A nuclear rotor with two frozen quasiparticles at spin 21: bounds from sums of squares

A rigid core with rotational constants a_k = 4, 3, 12 carries a fixed angular momentum j = (9/2, 0, 9/2). Its energy is Σ a_k (S_k − j_k)², less the constant 324. On the 43 states of S = 21, with [S_x, S_y] = iS_z,
H = 4 S_x² + 3 S_y² + 12 S_z² − 36 S_x − 108 S_z.
Bound the lowest eigenvalue E.

Bounds are rounded outwards (lower ones down, upper ones up). Gaps and percentages come from the printed numbers, unless stated otherwise.

A coherent state along the unit vector n has ⟨S_x²⟩ = 430.5 n_x² + 10.5, so ⟨H⟩ = 1722 n_x² + 1291.5 n_y² + 5166 n_z² − 756 n_x − 2268 n_z + 199.5. At n = (√0.7715, 0.38, 0.29), E ≤ 827.3. At the unrounded minimum the curvatures of ⟨H⟩/S are 6.372 and 340.4, so harmonic fluctuations would lower its 827.20 by (√340.4 − √6.372)²/4, to 763.79 (uncertified). With m the projection on the unrounded best n, the states m = 20 and 19 lie 173 and 341 above m = 21, and |⟨21|H|19⟩| ≈ 120. Mixing m ≥ 19 gives E ≤ 789.32, m ≥ 17 gives E ≤ 776.27, m ≥ 13 gives E ≤ 766.46 and m ≥ 5 gives E ≤ 758.30.

Berezin–Lieb. H is an integral over coherent-state projectors, which resolve the identity, of a function found by S_x → 22 n_x and S_x² → 22·22.5 n_x² − 11. So E is at least that function's minimum on the sphere. The function is 1980 n_x² + 1485 n_y² + 5940 n_z² − 792 n_x − 2376 n_z − 209. Adding −1485 (n² − 1) and completing squares, E ≥ −209 + 1485 − 396²/495 − 1188²/4455 ≥ 642.4.

Real squares. Adding −3 times the Casimir S_x² + S_y² + S_z² = 462 gives H − 1386 = S_x² + 9 S_z² − 36 S_x − 108 S_z. Completing each square, E ≥ 1386 − 18² − 54²/9 ≥ 738.0. Equality would need the sharp values S_x = 18 and S_z = 6, against ΔS_y ΔS_z ≥ |⟨S_x⟩|/2 = 9.

Complex squares are positive too, and bring in the commutators:
A = 1.04 S_x − 17.7, A†A = 1.0816 S_x² − 36.816 S_x + 313.29,
B = 9.04 S_z − 0.6 iS_y − 54, B†B = 0.36 S_y² + 81.7216 S_z² − 5.424 S_x − 976.32 S_z + 2916.
With −2.96 times the Casimir,
H − 1367.52 = 1.04 S_x² + 0.04 S_y² + 9.04 S_z² − 36 S_x − 108 S_z = A†A/1.04 + B†B/9.04 + r S_y² − 17.7²/1.04 − 54²/9.04,
where r = 0.04 − 0.6²/9.04 ≈ 0.00018 > 0. So E ≥ 1367.52 − 17.7²/1.04 − 54²/9.04 ≥ 743.71.

Diagonalization gives E ≤ 755.6986, which is about 71.5 below the best coherent state's 827.20. Gaps are shares of that 71.5. The ground state's unrounded moments give ⟨A†A/1.04⟩ ≈ 9.1, ⟨B†B/9.04⟩ ≈ 2.9 and ⟨r S_y²⟩ ≈ 0.014. The harmonic estimate is too high by 11%. The best sums of squares of polynomials of degree d in the spin give these bounds, beside the (uncertified) moments of their dual solutions. Each row has its own certificate, which isn't printed, so d = 1 can beat the rounded squares above.
d | operators | E ≥ | gap | ⟨S_x²⟩ | ⟨S_y²⟩ | ⟨S_z²⟩ | ⟨S_x⟩ | ⟨S_z⟩ | time
1 | 4 | 743.8184 | 17% | 291.70 | 134.06 | 36.23 | 17.08 | 5.97 | 20 ms
2 | 9 | 755.6177 | 0.11% | 345.44 | 79.11 | 37.45 | 18.40 | 6.02 | 50 ms
3 | 16 | 755.6983 | 0.00042% | 346.30 | 78.23 | 37.47 | 18.43 | 6.02 | 0.1 s
exact | – | 755.6985 | – | 346.31 | 78.22 | 37.47 | 18.43 | 6.02 | –

For other spins, with the linear terms multiplied by S/21, the energy, that scale and each method's gap are below. The row S = 21 uses the figures above, and the others unrounded ones.
S | E ≤ | scale | Berezin–Lieb | real squares | d = 1 | d = 2
5 | 59.7 | 14.5 | 231% | 44% | 27% | 0.16%
21/2 | 211.0 | 33.7 | 183% | 32% | 20% | 0.085%
21 | 755.7 | 71.5 | 158% | 25% | 17% | 0.11%
42 | 2857.8 | 147 | 148% | 22% | 17% | 0.22%
84 | 11120.6 | 289 | 150% | 24% | 21% | 0.82%